Delsarte–Yudin and Cohn–Woo three-point bounds for 47 particles on the sphere S³ with the image-screened repulsion 1/r − 1/√(r² + 0.64)

N = 47 classical particles lie on the unit sphere in ℝ⁴, and r is the chord between two. The energy E sums 1/r − 1/√(r² + 0.64) over all 1081 pairs, and E₀ is its minimum.

Bounds are rounded outwards (lower ones down, upper ones up). The percentages that pairs and triples leave or close come from the printed bounds.

Write 1/r − 1/√(r² + 0.64) as f(t), with t = x·y = 1 − r²/2. The zonal polynomials of S³ are P₁ = t, P₂ = (4t² − 1)/3, P₃ = 2t³ − t, P₄ = (16t⁴ − 12t² + 1)/5, P₅ = (16t⁵ − 16t³ + 3t)/3, P₆ = (64t⁶ − 80t⁴ + 24t² − 1)/7, P₇ = 16t⁷ − 24t⁵ + 10t³ − t, … By the addition theorem, each structure factor S_k = 1 + (2/47) Σ_pairs P_k(t) is a sum of squares. For h = Σ c_k P_k,
E = 1104.5 c₀ − 23.5 h(1) + Σ_pairs (f − h) + 23.5 Σ_(k≥1) c_k S_k,
so E₀ ≥ 1104.5 c₀ − 23.5 h(1) if h ≤ f and c₁, c₂, … ≥ 0.

Where should h touch f? The uniform moments are ⟨t^j⟩ = 0, 1/4, 0, 1/8, 0, 5/64, 0, 7/128, … If S₁ to S_m vanished, a particle's 46 partners would have Σ t^j = 47⟨t^j⟩ − 1 = −1, 43/4, −1, 39/8, −1, 171/64, −1, 201/128, … up to j = m. Rule m, the Gauss or Radau quadrature for these sums, puts w partners at each root t of a polynomial. As f's derivatives are nonnegative, its Hermite interpolant there is an h ≤ f. Each has c_k ≥ 0, and proves E₀ ≥ 23.5 Σ w f. The last column is the rule's own 1 + Σ w P_(m+1)(t), which no real configuration can make negative. All entries are calculated from the unrounded t and w.
m | polynomial | t (w) | f(t) | lower bound | S_(m+1)
1 | 46t + 1 | −0.022 (46) | 0.08909 | 96.3 | −14
2 | (t + 1)(60t − 13) | −1 (9.01), 0.217 (36.99) | 0.03576, 0.1258 | 116.8 | −15
3 | 56t² + 4t − 13 | −0.519 (22.33), 0.447 (23.67) | 0.05231, 0.1943 | 135.4 | −7.4
4 | (t + 1)(78t² − 18t − 13) | −1 (3.11), −0.309 (24.78), 0.540 (18.1) | 0.03576, 0.06403, 0.2417 | 142.73 | −7.2
5 | 66t³ + 12t² − 29t − 2 | −0.728 (10.59), −0.068 (22.06), 0.614 (13.36) | 0.04380, 0.08406, 0.2966 | 147.58 | −3.5
6 | (t + 1)(432t³ − 42t² − 162t + 7) | −1 (1.31), −0.588 (13.49), 0.043 (19.69), 0.642 (11.51) | 0.03576, 0.04922, 0.09708, 0.3231 | 149.020 | −1.9
7 | 272t⁴ + 160t³ − 144t² − 60t + 7 | −0.866 (4.03), −0.471 (13.36), 0.097 (17.77), 0.651 (10.84) | 0.03939, 0.05466, 0.1047, 0.3328 | 149.382 | 2.5
At m = 8, the rule has a root outside (−1, 1). Rule 7 has S₉ = 5.7, S₁₀ = −1.1, S₁₁ = −1.8, S₁₂ = 1.8, S₁₃ = 0.66. Imposing S_k ≥ 0 up to k = 24 gives 149.471.

For an explicit h of degree 6, round the nodes to −1, −0.6, −0.6, 0.05, 0.05, 0.65, 0.65 (doubled where h is tangent). Calculated unrounded and shown to 6 decimals, f's divided differences are
order 0: 0.035762, 0.048707, 0.048707, 0.09802, 0.09802, 0.33136, 0.33136
order 1: 0.032362, 0.041799, 0.075867, 0.1348, 0.3889, 1.062792
order 2: 0.023593, 0.052412, 0.090665, 0.4235, 1.123153
order 3: 0.027447, 0.058851, 0.266268, 1.166089
order 4: 0.029908, 0.165933, 0.719857
order 5: 0.08244, 0.443139
order 6: 0.218606
h = 0.035762 + 0.032362(t + 1) + 0.023593(t + 1)(t + 0.6) + 0.027447(t + 1)(t + 0.6)² + 0.029908(t + 1)(t + 0.6)²(t − 0.05) + 0.08244(t + 1)(t + 0.6)²(t − 0.05)² + 0.218606(t + 1)(t + 0.6)²(t − 0.05)²(t − 0.65)
= 0.091569 + 0.123474t + 0.107828t² + 0.057462t³ + 0.198113t⁴ + 0.399418t⁵ + 0.218606t⁶
= 0.160368 + 0.277023 P₁ + 0.284534 P₂ + 0.22844 P₃ + 0.147303 P₄ + 0.074891 P₅ + 0.02391 P₆.
Here f − h = (t + 1)(t + 0.6)²(t − 0.05)²(t − 0.65)² f⁽⁷⁾(ξ)/5040 ≥ 0, h(1) = 1.196469 and E₀ ≥ 149.00.

Could real particles follow rule 7? Call its shells A, B, C, D. The polynomials ℓ_a = Σ ℓ_ak P_k that are 1 on shell a and 0 on the others are 0.0687 − 0.3655 P₁ + 0.3608 P₂ − 0.8666 P₃, 0.334 − 0.3367 P₁ + 0.3502 P₂ + 1.987 P₃, 0.3108 − 0.1221 P₁ − 1.696 P₂ − 1.6501 P₃, 0.2865 + 0.8243 P₁ + 0.985 P₂ + 0.5298 P₃. Sums of their products would be uniform averages, so a pair in shell c, at t, would carry 47 Σ ℓ_ak ℓ_bk P_k(t)/n_k − ℓ_a(1)δ_bc − ℓ_b(1)δ_ac triangles with the other sides a and b, where n_k = 1, 4, 9, 16 counts harmonics. The table uses the unrounded t and ℓ, and takes each triangle on one of its sides.
ab on c | Gram determinant | count
AA on A | −2.547 | −0.032
AB on A | −1.426 | 0.118
AC on A | −0.363 | −0.236
AD on A | 0.053 | 3.184
BB on A | −0.577 | −0.496
BC on A | 0.098 | 6.557
BD on A | 0.135 | 7.183
CC on A | 0.215 | 10.937
CD on A | −0.293 | 0.508
DD on A | −1.333 | −0.036
BB on B | 0.127 | 2.962
BC on B | 0.59 | 5.402
BD on B | 0.421 | 4.148
CC on B | 0.751 | 5.986
CD on B | 0.285 | 4.399
DD on B | −0.47 | 0.123
CC on C | 0.974 | 5.293
CD on C | 0.569 | 4.488
DD on C | 0.224 | 2.927
DD on D | 0.28 | 4.903
The count is negative for AA on A, AC on A, BB on A and DD on A. The count is positive, although a negative determinant forbids the triangle, for AB on A, CD on A and DD on B.

For three distinct particles x, y, z let u = x·y, v = x·z, p = y·z − uv and q = (1 − u²)(1 − v²). The zonal polynomials of the azimuths about x become Q₀ = 1, Q₁ = p, Q₂ = (3p² − q)/2, Q₃ = (5p³ − 3pq)/2, Q₄ = (35p⁴ − 30p²q + 3q²)/8, Q₅ = (63p⁵ − 70p³q + 15pq²)/8, … Averaged over triples, M_k[i, j] = 45⟨u^i v^j Q_k⟩ + ⟨u^(i+j) (1 − u²)^k⟩ is positive semidefinite, by the same addition theorem, and the Gram determinant requires q ≥ p². A semidefinite program adds this up to total degree D, and interval arithmetic verifies its bound.
D | moments | nearest shells t (w) with w > 0.06, uncertified | lower bound | seconds
14 | 146 | …, −0.51 (8.4), −0.12 (7.7), 0.16 (13), 0.64 (0.3), 0.66 (10.3) | 149.472 | 5.2
16 | 203 | …, −0.13 (6.8), 0.14 (12.9), 0.32 (0.8), 0.65 (9.3), 0.69 (1.2) | 149.503 | 16

The best of 1000 numerical descents has, numerically, 11 kinds of site, with t from −1 to 0.742. Its verified energy gives 149.503 ≤ E₀ ≤ 149.880. Random positions average 205.47, so the correlation energy (the amount that the upper bound saves) is 55.59. Pairs alone leave 0.74% of the correlation energy. Triples close 0.2% of that at D = 14 and 7.8% at D = 16, leaving 0.68%.

At D = 16 the gain over pairs (uncertified) falls to 93% without M₀, 28% without M₁, 39% without M₂, 48% without M₃ and 92% without M₅. It stays above 95% without any one of q ≥ p² and M₄. These tests don't cover the other constraints. S₁ to S₁₀ are 0, 0.00011, 0, 0.00010, 0, 0.0022, 0, 3.4, 3.4, 0 in the relaxed optimum (where 0 means under 10⁻⁴) and 2.2×10⁻⁷, 0.00035, 0.00041, 0.012, 0.0024, 0.012, 0.15, 4.1, 1.4, 0.77 in the trial. On the trial, the certificate's slack comes from penalized triangles (63%), the S_k (13%), M₂ (9%) and smaller terms (15%). No pair's slack can exceed the gap, so interval bounds on it show that a ground state has every r ≥ 0.31.